A donor in a parabolic dot

The confinement has ω_x = 4, ω_y = 4 and ω_z = 0.5. In effective atomic units and without spin, H = ½p² + 8x² + 8y² + 0.125z² − 1/r. Enclose E, the lowest level with L_z = m = 1 and odd parity under z → −z, in the 3D continuum.

Bounds, including intermediate ones, are rounded outwards (lower ones down, upper ones up). Gaps and percentages come from the printed numbers.

Expanded, H = H₀ − 1/r with H₀ = ½p² + 8ρ² + 0.125z², where ρ² = x² + y². Its transverse frequency is 4. Its spectrum in the sector starts at E₀ = 2·4 + 1.5·0.5 = 8.75.

Dropping the harmonic terms leaves the Coulomb level n = 3, so E ≥ −1/18. The tangent 8ρ² ≥ 3.9949 − 0.49875/ρ² turns |m| = 1 into 0.05 and n into 2.05, so dropping the well in z, E ≥ 3.8759. Giving 0.05p² to the attraction puts its level n = 3 at −(1/18)/0.1. Then H₀ − 0.05p² starts at 8.75·√0.9 ≥ 8.3009. Together, E ≥ 7.7453. From above, the trial function r² e^(−λr) with nℓ = 3d has ⟨H⟩ = 0.5λ² − (1/3)λ + 64.75/λ², and λ = 3.5 gives E ≤ 10.2441.

To prove E ≥ ε, show that H − ε has no negative eigenvalue. For a share t of the kinetic energy, write H − ε = [t(p² + λ²)/2 − 1/r] + W. The bracket is diagonal in the Sturmians, which are Coulomb functions with the common exponent λ and ⟨1/r⟩ = 1. Its entries are tλn − 1, with n = radial nodes + ℓ + 1, so only the first few are negative. If W ≥ 0, then W ≥ WP(PWP)⁻¹PW for any projector P (Aronszajn), and with P on a few Sturmians that leaves a finite matrix. For one function φ, with w = ⟨s, Wφ⟩ on each Sturmian s, the determinant changes sign, so that one negative eigenvalue is lifted, if ⟨φ, Wφ⟩ + Σw²/(tλn − 1) < 0. Sturmians left out of a table have w = 0.

Take t = 0.071, λ = 4 and ε = 7.86. Then H₀ − 0.0355p² starts at 8.75·√0.929 ≥ 8.4336. That is at least ε + tλ²/2 = 8.428, so W ≥ 0. For the single Sturmian φ with nℓ = 3d,
  Wφ = [11.148/r − 15.86 + 8ρ² + 0.125z²]φ.
The table has each operator's element between s and φ at λ = 1. By scaling, w is their sum with the weights −15.86/4 = −3.965, 8/4³ = 0.125 and 0.125/4³ ≈ 0.0019531, plus 11.148 for s = φ.
s (nℓ) | overlap | ρ² | z² | w | tλn − 1 | w²/(tλn − 1)
3d | 3 | 24 | 18 | 2.288 | −0.148 | −35.37
4d | −√6/2 | −12√6 | −9√6 | 1.139 | 0.136 | 9.539
5d | 0 | 24√21/7 | 18√21/7 | 1.987 | 0.42 | 9.400
5g | 0 | −30√14/7 | 30√14/7 | −1.973 | 0.42 | 9.268
6d | 0 | −6√14/7 | −9√14/14 | −0.4056 | 0.704 | 0.2337
6g | 0 | 6√35/7 | −6√35/7 | 0.6240 | 0.704 | 0.5531
The last column and ⟨φ, Wφ⟩ = 2.288 add up to −4.1 < 0. That lifts the bracket's only negative entry, so E ≥ 7.86.

Now P takes all Sturmians with n ≤ N. The upper bound is Rayleigh–Ritz's in the same shells, with its own λ, and both are checked in interval arithmetic.
N | functions | λ | t | lower | upper | gap/binding | seconds, given λ
3 | 1 | 4 | 0.071 | 7.86 | 10.3 | 3.5 | 0.02
4 | 2 | 5 | 0.051 | 7.88 | 9.8 | 2.7 | 0.01
5 | 4 | 4 | 0.064 | 7.953 | 8.77 | 1.2 | 0.02
7 | 9 | 5 | 0.0441 | 7.999 | 8.33 | 0.47 | 0.02
9 | 16 | 5 | 0.0422 | 8.033 | 8.17 | 0.20 | 0.03
12 | 30 | 5 | 0.0415 | 8.0464 | 8.089 | 0.061 | 0.04
16 | 56 | 5 | 0.0413 | 8.05115 | 8.0562 | 0.0072 | 0.03
22 | 110 | 6 | 0.03115 | 8.051744 | 8.05193 | 2.7e-4 | 0.1
30 | 210 | 6 | 0.03115 | 8.051793 | 8.0518077 | 2.1e-5 | 0.3
42 | 420 | 8 | 0.019 | 8.051806955 | 8.051806967 | 1.7e-8 | 0.4
The binding energy obeys 0.698193033 ≤ E₀ − E ≤ 0.698193045, and relative gaps use its lower end. The earlier lower bounds fall short of the best upper one by 1160% (free atom), 598% (tangent), 44% (shared kinetic energy) and 27% (one-function projection). For a host like InP (mass 0.08, permittivity 12.5) the energy unit is 13.9 meV, so this level lies about 9.70 meV below E₀.

Keeping only the lowest angular momenta, at N = 30 and the same λ, with t searched afresh:
max ℓ | its weight in ψ at N = 42 (uncertified) | lower | upper
2 | 0.5497 | 7.87 | 9.6
4 | 0.2941 | 7.987 | 8.61
6 | 0.1082 | 8.026 | 8.28
8 | 0.0342 | 8.041 | 8.143
10 | 0.0100 | 8.0480 | 8.087

The best Ritz function's moments (uncertified), with the first trial's in brackets, are ⟨1/r⟩ ≈ 0.748 (1.17), ⟨ρ²⟩ ≈ 0.493 (0.653) and ⟨z²⟩ ≈ 2.16 (0.490).

Other levels, bounded the same way:
sector | level | lower | upper | level − E ≥ | ≤
m = 0, even in z | 1 | 2.42042 | 2.42043 | −5.63139 | −5.63137
m = 0, odd in z | 1 | 3.96241 | 3.96245 | −4.08940 | −4.08935
m = 1, even in z | 1 | 7.03537 | 7.03538 | −1.01644 | −1.01642

The sector's lowest level of H + gρ² is concave in g, and its slope is the mean ⟨ρ²⟩. So the chords between lower bounds at ±g and E ≤ 8.051806967 enclose that mean.
g | lower at g | lower at −g | mean ≥ | ≤
2 | 8.983490666 | 6.996571674 | 0.465 | 0.528
0.2 | 8.149785261 | 7.952616846 | 0.4898 | 0.4960
0.02 | 8.061658577 | 8.041943218 | 0.49258 | 0.49319